Sharing the kinetic energy among the terms of the potential 2√r + 0.25r³ + r⁴ in four dimensions

In the continuum in four dimensions, H = −∇² + V(r) (ħ = 1, mass ½), with V(r) = 2√r + 0.25r³ + r⁴. Bound the lowest level E for ℓ = 0, ℓ = 2 and ℓ = 4 by splitting H into three one-term problems. Errors, in brackets, are relative to the kinetic energy.

Bounds are rounded outwards (lower ones down, upper ones up), and the scaled levels ε are rounded down. Errors come from the printed numbers.

Give each term a share x of T = −∇². The lowest level of a sum is at least the sum of the lowest levels, which by scaling are 2^(4/5) x^(1/5) ε for 2√r, 0.25^(2/5) x^(3/5) ε for 0.25r³ and x^(2/3) ε for r⁴. Each ε is the level for coefficients of unit size. It depends on λ, where the centrifugal term is (λ² − ¼)/r². Validated node counts bound ε from below. The best shares make ⟨T⟩ equal in the pieces' own ground states. Next, λ²/r² can have its own shares y, so that a piece's kinetic part is proportional to x(−d²/dr² − 1/(4r²)) + yλ²/r², and its own λ is λ√(y/x). The best y make the pieces agree on ⟨1/r²⟩ too. Moments are uncertified, as is a piece's slack, which is its energy in the true state minus its lowest level. Errors are measured from the middle of the true level's interval.

For ℓ = 0, λ = 1, and the true level has 7.66403 < E < 7.66404, ⟨T⟩ ≈ 3.94 and ⟨1/r²⟩ ≈ 1.86. With ε = 2.08626, 4.78991 and 5.39422, equal shares give 2.916 + 1.423 + 2.593, or E ≥ 6.93 (19%), and ⟨T⟩ ≈ 1.75, 2.56 and 5.19. Shares 0.121, 0.114 and 0.765 give 2.3809 + 0.7476 + 4.5120, or E ≥ 7.640 (0.61%), with ⟨T⟩ ≈ 3.94, 3.93 and 3.93, and ⟨1/r²⟩ ≈ 2.18, 1.88 and 1.81. With both kinds of share:
term | x | y | own λ | ε | level | ⟨1/r²⟩ | share of slack
2√r | 0.085 | 0.162 | 1.3805 | 2.25203 | 2.39487 | 1.87 | 85%
0.25r³ | 0.11 | 0.115 | 1.0225 | 4.85167 | 0.74114 | 1.87 | 3%
r⁴ | 0.805 | 0.723 | 0.94770 | 5.22154 | 4.51852 | 1.87 | 12%
This sums to E ≥ 7.6545 (0.24%), so y removes 60% of the error. The radial function exp(−½(r/b)²) has ⟨H⟩ ≈ 2/b² + 2.26601√b + 0.830838b³ + 6b⁴. At b = 0.71 that is 3.9675 + 1.9094 + 0.2974 + 1.5247, so E ≤ 7.699 (0.89%). The radial function exp(−½(r/b)^2.3) has ⟨H⟩ ≈ 2.56709/b² + 2.14347√b + 0.568014b³ + 3.53996b⁴. At b = 0.807 that is 3.94179 + 1.92555 + 0.29852 + 1.50139, so E ≤ 7.6673 (0.083%).

For ℓ = 2, λ = 3, and the true level has 15.78381 < E < 15.78382, ⟨T⟩ ≈ 9.10 and ⟨1/r²⟩ ≈ 0.729. With ε = 2.81186, 10.6924 and 12.8431, equal shares give 3.930 + 3.177 + 6.174, or E ≥ 13.28 (28%), and ⟨T⟩ ≈ 2.36, 5.72 and 12.3. Shares 0.0617, 0.104 and 0.8343 give 2.8046 + 1.5793 + 11.3820, or E ≥ 15.765 (0.21%), with ⟨T⟩ ≈ 9.09, 9.11 and 9.10, and ⟨1/r²⟩ ≈ 0.798, 0.740 and 0.723. With both kinds of share:
term | x | y | own λ | ε | level | ⟨1/r²⟩
2√r | 0.034 | 0.0727 | 4.3868 | 3.18469 | 2.81960 | 0.729
0.25r³ | 0.097 | 0.107 | 3.1508 | 11.1656 | 1.58169 | 0.730
r⁴ | 0.869 | 0.8203 | 2.9147 | 12.4961 | 11.37944 | 0.729
This sums to E ≥ 15.7807 (0.034%), so y removes 83% of the error. The radial function r² exp(−½(r/b)^2.4) has ⟨H⟩ ≈ 6.02906/b² + 2.505737√b + 1.176155b³ + 8.63882b⁴. At b = 0.814 that is 9.09915 + 2.26072 + 0.63436 + 3.79273, so E ≤ 15.7870 (0.035%).

For ℓ = 4, λ = 5, and the true level has 25.06891 < E < 25.06892, ⟨T⟩ ≈ 15.1 and ⟨1/r²⟩ ≈ 0.489. With ε = 3.33036, 17.2122 and 21.59, equal shares give 4.65 + 5.11 + 10.38, or E ≥ 20.1 (33%), and ⟨T⟩ ≈ 2.79, 9.20 and 20.8. Shares 0.0404, 0.0964 and 0.8632 give 3.0520 + 2.4292 + 19.5731, or E ≥ 25.054 (0.099%), with ⟨T⟩ ≈ 15.1, 15.1 and 15.1, and ⟨1/r²⟩ ≈ 0.521, 0.495 and 0.487. With both kinds of share:
term | x | y | own λ | ε | level | ⟨1/r²⟩
2√r | 0.021 | 0.0452 | 7.3355 | 3.81342 | 3.06607 | 0.490
0.25r³ | 0.087 | 0.0986 | 5.3229 | 18.3096 | 2.42978 | 0.489
r⁴ | 0.892 | 0.8562 | 4.8986 | 21.1209 | 19.57142 | 0.489
This sums to E ≥ 25.0672 (0.011%), so y removes 89% of the error. The radial function r⁴ exp(−½(r/b)^2.4) has ⟨H⟩ ≈ 9.59198/b² + 2.750143√b + 1.92564b³ + 16.20979b⁴. At b = 0.796 that is 15.13848 + 2.45365 + 0.97121 + 6.50773, so E ≤ 25.0711 (0.014%).